24 + 2 unequal charges on the sphere S² with the Coulomb repulsion 1/r

26 classical particles lie on the unit sphere in ℝ³: 24 of kind A with charge q = 1 and 2 of kind B with charge q = 3. A pair at chord distance r has the energy qq′ times 1/r. Enclose the lowest total energy E₀.

Bounds are rounded outwards (lower ones down, upper ones up). Unless stated otherwise, gaps come from the printed bounds, and shares of the gap are rounded so that they add up.

With t = x·y = 1 − r²/2, two unit charges have f(t) = 1/(2 − 2t)^(1/2). The zonal polynomials of S² are P₁ = t, P₂ = (3t² − 1)/2, P₃ = (5t³ − 3t)/2, P₄ = (35t⁴ − 30t² + 3)/8, … By the addition theorem, Σ_ij z_i z_j P_k(t_ij) ≥ 0 for any weights z.

First take z = q. Then any h = Σ c_k P_k ≤ f with c₁, c₂, … ≥ 0 gives E₀ ≥ [900c₀ − 42h(1)]/2, as Σq = 30 and Σq² = 42. That is the Delsarte–Yudin problem for M = 150/7 ≈ 21.429 equal particles. If their low multipoles vanished, a particle's partners would have Σ t^j = M⟨t^j⟩ − 1, with the uniform average ⟨t^j⟩, that is −1, 6.1429, −1, 3.2857, −1, 2.0612, … The best h of degree m touches f at the nodes t of their Gauss or Radau rule, with weights w, and proves 21 Σ w f. The table skips some m, and uses the unrounded t and w.
m | t (w) | f(t) | lower bound
1 | −0.049 (20.43) | 0.6904 | 296.1
2 | −1 (5.07), 9/34 (15.36) | 0.5000, 0.8246 | 319.2
3 | −0.604 (10.06), 0.489 (10.37) | 0.5584, 0.9890 | 333.3
4 | −1 (2.2), −0.341 (10.22), 0.586 (8.01) | 0.5000, 0.6105, 1.099 | 338.90
5 | −0.797 (5.37), −0.093 (8.75), 0.649 (6.31) | 0.5275, 0.6763, 1.194 | 341.87
7 | −0.924 (2.2), −0.555 (5.63), 0.065 (7.15), 0.678 (5.45) | 0.5097, 0.5671, 0.7312, 1.245 | 342.88

A single h touches f at the same t for all pairs, whatever their charges. Instead give pairs of the kinds a and b their own h_ab = c_ab + Σ G_k[a, b] P_k ≤ f. If the matrices G_k are positive semidefinite, each multipole term T_k = ½ Σ_ij q_i q_j G_k[a_i, a_j] P_k(t_ij) is nonnegative, and E is a constant plus Σ_pairs qq′(f − h_ab) + Σ T_k. A certificate of degree 4, checked in interval arithmetic, is
h_AA = 0.85073 + 0.5979 P₁ + 0.3745 P₂ + 0.208 P₃ + 0.0805 P₄
h_AB = 0.83752 + 0.5426 P₁ + 0.3019 P₂ + 0.1366 P₃ + 0.0397 P₄
h_BB = 0.81916 + 0.4925 P₁ + 0.2434 P₂ + 0.0898 P₃ + 0.0196 P₄
The G_k pass an exact positivity test, with determinants 5.1×10⁻⁵, 9.7×10⁻⁶, 1.9×10⁻⁵, 1.7×10⁻⁶. The constant is qq′c_ab for each pair, less ½q² Σ_k G_k[a, a] for each particle:
E₀ ≥ 276 × 0.85073 + 144 × 0.83752 + 9 × 0.81916 − 12 × 1.2609 − 9 × 0.8453 = 340.0383.

Semidefinite programs give the best certificates. The middle columns are the dual optimum's nearest shell with at least 0.05 partners, as t (partners), and are uncertified.
degree | A around A | A around B | B around B | lower bound | seconds
1 | −0.021 (23) | −0.094 (24) | −0.171 (1) | 296.3 | 0.06
2 | 0.302 (17.42) | 0.2 (17.52) | 0.084 (1) | 319.5 | 0.08
4 | 0.636 (8.93) | 0.479 (10.08) | 0.295 (0.45) | 340.04 | 0.1
6 | 0.74 (5.7) | 0.532 (9.08) | −0.865 (1) | 344.96 | 0.2
9 | 0.759 (4.89) | 0.595 (7.02) | −0.701 (0.53) | 345.867 | 0.3
15 | 0.762 (4.77) | 0.591 (7.15) | −0.667 (0.36) | 345.903 | 0.5
24 | 0.763 (4.77) | 0.591 (7.15) | −0.671 (0.35) | 345.903 | 0.95

The best of 800 numerical descents (point group C2v) has its nearest pairs in these ranges (up to four in a row).
pairs | t (partners) | energy of all such pairs
A around A | 0.8 to 0.68 (4.83), 0.57 (0.17), 0.45 to −0.02 (7.08), −0.09 (0.33) | 232.2391
A around B | 0.6 to 0.57 (6), 0.04 to −0.04 (7), −0.48 (4), −0.54 (2) | 105.8525
B around B | 0.37 (1) | 7.9936
So 345.903 ≤ E₀ ≤ 346.086. Relative to the correlation energy (the 82.91 saved over random positions), the gap is 3.9% with a single h of degree 7, and with matrices 60% at degree 1, 32% at 2, 7.3% at 4, 1.4% at 6, 0.26% at 9, 0.22% at 15 and 0.22% at 24.

From unrounded values, the last gap comes from f − h on AA pairs (35%), f − h on BB pairs (19%), T₆ (13%), T₈ (7%) and other terms, each no larger (26% in all). In the degree-24 certificate, the top eigenvectors of G₁, G₂, …, times the charges, weight a B 2.59, 2.2, 1.73, 1.18, 0.58, −0.12, −0.82 times as much as an A, against the charge ratio 3.